Two electrons in a prolate quantum dot

Two electrons in a trap with frequencies 1.2, 1.2 and 1 have the relative Hamiltonian H = p² + ¼[1.44(x² + y²) + z²] + λ/r on ℝ³, in oscillator units, with λ = 20. E₁ ≤ E₂ ≤ … are its triplet levels that are odd in z, with angular momentum 0 about that axis.

Bounds, including ρ, are rounded outwards (lower ones down, upper ones up). Gaps come from the printed numbers.

At λ = 0, the levels (i + ½) + 1.2(j + 1), with i odd and j = 0, 2, …, begin with 2.7 at (1, 0), 4.7 at (3, 0), 5.1 at (1, 2), 6.7 at (5, 0), 7.1 at (3, 2), 7.5 at (1, 4), 8.7 at (7, 0), 9.1 at (5, 2), 9.5 at (3, 4), 9.9 at (1, 6), 10.7 at (9, 0), 11.1 at (7, 2) and 11.5 at (5, 4). The tangent 20/r ≥ 30/3.54 − 10r²/3.54³ takes 0.90168 off each squared trap frequency, leaving modes 0.3136 and 0.7337. So E₁ ≥ 9.678 from 8.4746 + 1.5 × 0.3136 + 1 × 0.7337 and E₂ ≥ 10.305 from 8.4746 + 3.5 × 0.3136 + 1 × 0.7337.

Trial functions are rᵏ Y(l, m = 0) exp(−0.275r²), with θ the angle from the z axis and |l| ≤ k ≤ D. H sends rᵏ to [l(l + 1) − k(k + 1)]rᵏ⁻² + λrᵏ⁻¹ + (1.1k + 1.65)rᵏ + (0.0575 − 0.11 cos²θ)rᵏ⁺², and between l = 1, 3 and 5, cos²θ has diagonal 3/5, 23/45, 59/117 and couplings √(12/175) and √(400/6237).

Levels rise with λ, and if Eₙ₊₁ ≥ ρ, a state with mean η < ρ and variance σ² proves Eₙ ≥ η − σ²/(ρ − η). So start from E₁₃ ≥ 11.5, and raise λ while the Ritz value of E₁₂ (D = 28) stays under that.
λ | Ritz values just below η | η − σ²/(ρ − η) | from here on
1 | 9.42, 9.82, 10.24, 11.02 | 11.39402 − (6.86×10⁻¹⁹)/(11.5 − 11.39402) | E₁₂ ≥ 11.394
2 | 9.38, 9.74, 10.13, 10.58 | 11.3324 − (1.4×10⁻¹⁹)/(11.394 − 11.3324) | E₁₁ ≥ 11.332
4 | 9.00, 10.00, 10.35, 10.76 | 11.2689 − (2.2×10⁻²³)/(11.332 − 11.2689) | E₁₀ ≥ 11.268
5.5 | 9.01, 9.55, 10.44, 10.81 | 11.2253 − (8.0×10⁻²²)/(11.268 − 11.2253) | E₉ ≥ 11.225
6.5 | 8.91, 9.34, 9.91, 10.72 | 11.1036 − (3.0×10⁻²¹)/(11.225 − 11.1036) | E₈ ≥ 11.103
7.5 | 8.15, 9.21, 9.67, 10.26 | 11.0019 − (4.6×10⁻²¹)/(11.103 − 11.0019) | E₇ ≥ 11.001
9.5 | 8.20, 8.87, 9.80, 10.31 | 10.9487 − (3.3×10⁻²⁴)/(11.001 − 10.9487) | E₆ ≥ 10.948
11.5 | 7.58, 8.84, 9.56, 10.37 | 10.9280 − (2.8×10⁻²⁴)/(10.948 − 10.9280) | E₅ ≥ 10.927
13 | 8.09, 9.31, 10.06 | 10.7895 − (4.4×10⁻²³)/(10.927 − 10.7895) | E₄ ≥ 10.789
15 | 8.74, 9.92 | 10.6956 − (3.8×10⁻²⁵)/(10.789 − 10.6956) | E₃ ≥ 10.695
17.5 | 9.53 | 10.6612 − (6.4×10⁻²⁵)/(10.695 − 10.6612) | E₂ ≥ 10.661

At λ = 20, take ρ = 10.661. The same inequality, Temple's, now bounds E₁ from the unrounded η and σ². E₁'s gap is relative to its Coulomb shift 7.57.
D | functions | E₁ | σ² for E₁ | gap | time
4 | 6 | [8.62, 10.35] | 0.55 | 23% | 6 ms
6 | 12 | [10.224, 10.274] | 0.019 | 0.66% | 9 ms
8 | 20 | [10.27072, 10.27147] | 0.00029 | 0.0099% | 10 ms
12 | 42 | [10.271434221, 10.271434278] | 2.2×10⁻⁸ | 7.5×10⁻⁷% | 20 ms
For E₁ alone, ρ = 10.305 would have served too. E₁'s trial state has weights 0.8788, 0.1171, 0.0040 in l = 1, 3, 5, and under 0.0001 in each other l.